Two electrons in an oblate quantum dot

Two electrons in a trap with frequencies 1, 1 and 3 have the relative Hamiltonian H = p² + ¼[x² + y² + 9z²] + λ/r on ℝ³, in oscillator units, with λ = 20. E₁ ≤ E₂ ≤ … are its singlet levels that are even in z, with angular momentum 0 about that axis.

Bounds, including ρ, are rounded outwards (lower ones down, upper ones up). Gaps come from the printed numbers.

At λ = 0, the levels 3(i + ½) + (j + 1), with i even and j = 0, 2, …, begin with 2.5 at (0, 0), 4.5 at (0, 2), 6.5 at (0, 4), 8.5 at (0, 6), 8.5 at (2, 0), 10.5 at (0, 8), 10.5 at (2, 2), 12.5 at (0, 10), 12.5 at (2, 4) and 14.5 at (0, 12). The tangent 20/r ≥ 30/3.45 − 10r²/3.45³ takes 0.9741 off each squared trap frequency, leaving modes 2.8330 and 0.1609. So E₁ ≥ 10.273 from 8.6957 + 0.5 × 2.8330 + 1 × 0.1609 and E₂ ≥ 10.594 from 8.6957 + 0.5 × 2.8330 + 3 × 0.1609.

Trial functions are rᵏ Y(l, m = 0) exp(−0.425r²), with θ the angle from the z axis and |l| ≤ k ≤ D. H sends rᵏ to [l(l + 1) − k(k + 1)]rᵏ⁻² + λrᵏ⁻¹ + (1.7k + 2.55)rᵏ + (−0.4725 + 2 cos²θ)rᵏ⁺², and between l = 0, 2 and 4, cos²θ has diagonal 1/3, 11/21, 39/77 and couplings √(4/45) and √(16/245).

Levels rise with λ, and if Eₙ₊₁ ≥ ρ, a state with mean η < ρ and variance σ² proves Eₙ ≥ η − σ²/(ρ − η). So start from E₁₀ ≥ 14.5, and raise λ while the Ritz value of E₉ (D = 28) stays under that.
λ | Ritz values just below η | η − σ²/(ρ − η) | from here on
4 | 10.86, 12.11, 12.56, 13.94 | 14.3663 − 0.00043/(14.5 − 14.3663) | E₉ ≥ 14.363
5 | 10.79, 11.34, 12.51, 13.03 | 14.2977 − 0.00044/(14.363 − 14.2977) | E₈ ≥ 14.29
7.5 | 10.21, 11.87, 12.43, 13.50 | 14.0995 − 0.00011/(14.29 − 14.0995) | E₇ ≥ 14.098
8.5 | 8.91, 10.62, 12.28, 12.83 | 13.8902 − 0.00014/(14.098 − 13.8902) | E₆ ≥ 13.889
11 | 8.14, 9.86, 11.58, 13.26 | 13.7667 − (8.4×10⁻⁶)/(13.889 − 13.7667) | E₅ ≥ 13.766
12 | 8.49, 10.21, 11.94 | 13.6299 − (6.2×10⁻⁵)/(13.766 − 13.6299) | E₄ ≥ 13.629
17 | 10.13, 11.86 | 13.5929 − (1.9×10⁻⁵)/(13.629 − 13.5929) | E₃ ≥ 13.592

At λ = 20, take ρ = 13.592. On the lowest two Ritz vectors, each negative eigenvalue μ of H − ρ against (H − ρ)² gives one of Lehmann's lower bounds ρ + 1/μ, from E₂ down. E₁'s gap is relative to its Coulomb shift 8.54.
D | functions | E₂ | E₁ | σ² for E₁ | gap | time
4 | 9 | [9.97, 16.23] | ≤ 12.080 | 6.2 | – | 9 ms
6 | 16 | [11.03, 14.23] | ≤ 11.387 | 2.7 | – | 10 ms
8 | 25 | [11.13, 13.36] | [−8.28, 11.14] | 1.1 | 227% | 20 ms
12 | 49 | [11.70, 12.83] | [10.956, 11.040] | 0.085 | 0.98% | 30 ms
16 | 81 | [12.682, 12.765] | [11.0338, 11.0352] | 0.0032 | 0.016% | 40 ms
24 | 169 | [12.760786, 12.760875] | [11.03500333, 11.03500395] | 1.6×10⁻⁶ | 7.3×10⁻⁶% | 0.10 s
32 | 289 | [12.760872508, 12.760872545] | [11.035003907, 11.035003908] | 3.7×10⁻¹⁰ | 1.2×10⁻⁸% | 0.23 s
Neither 4.5 nor 10.594 could have served as Temple's ρ for E₁. E₁'s trial state has weights 0.4292, 0.3564, 0.1530, 0.0471, 0.0115, 0.0024, 0.0004 in l = 0, 2, 4, 6, 8, 10, 12, and under 0.0001 in each other l.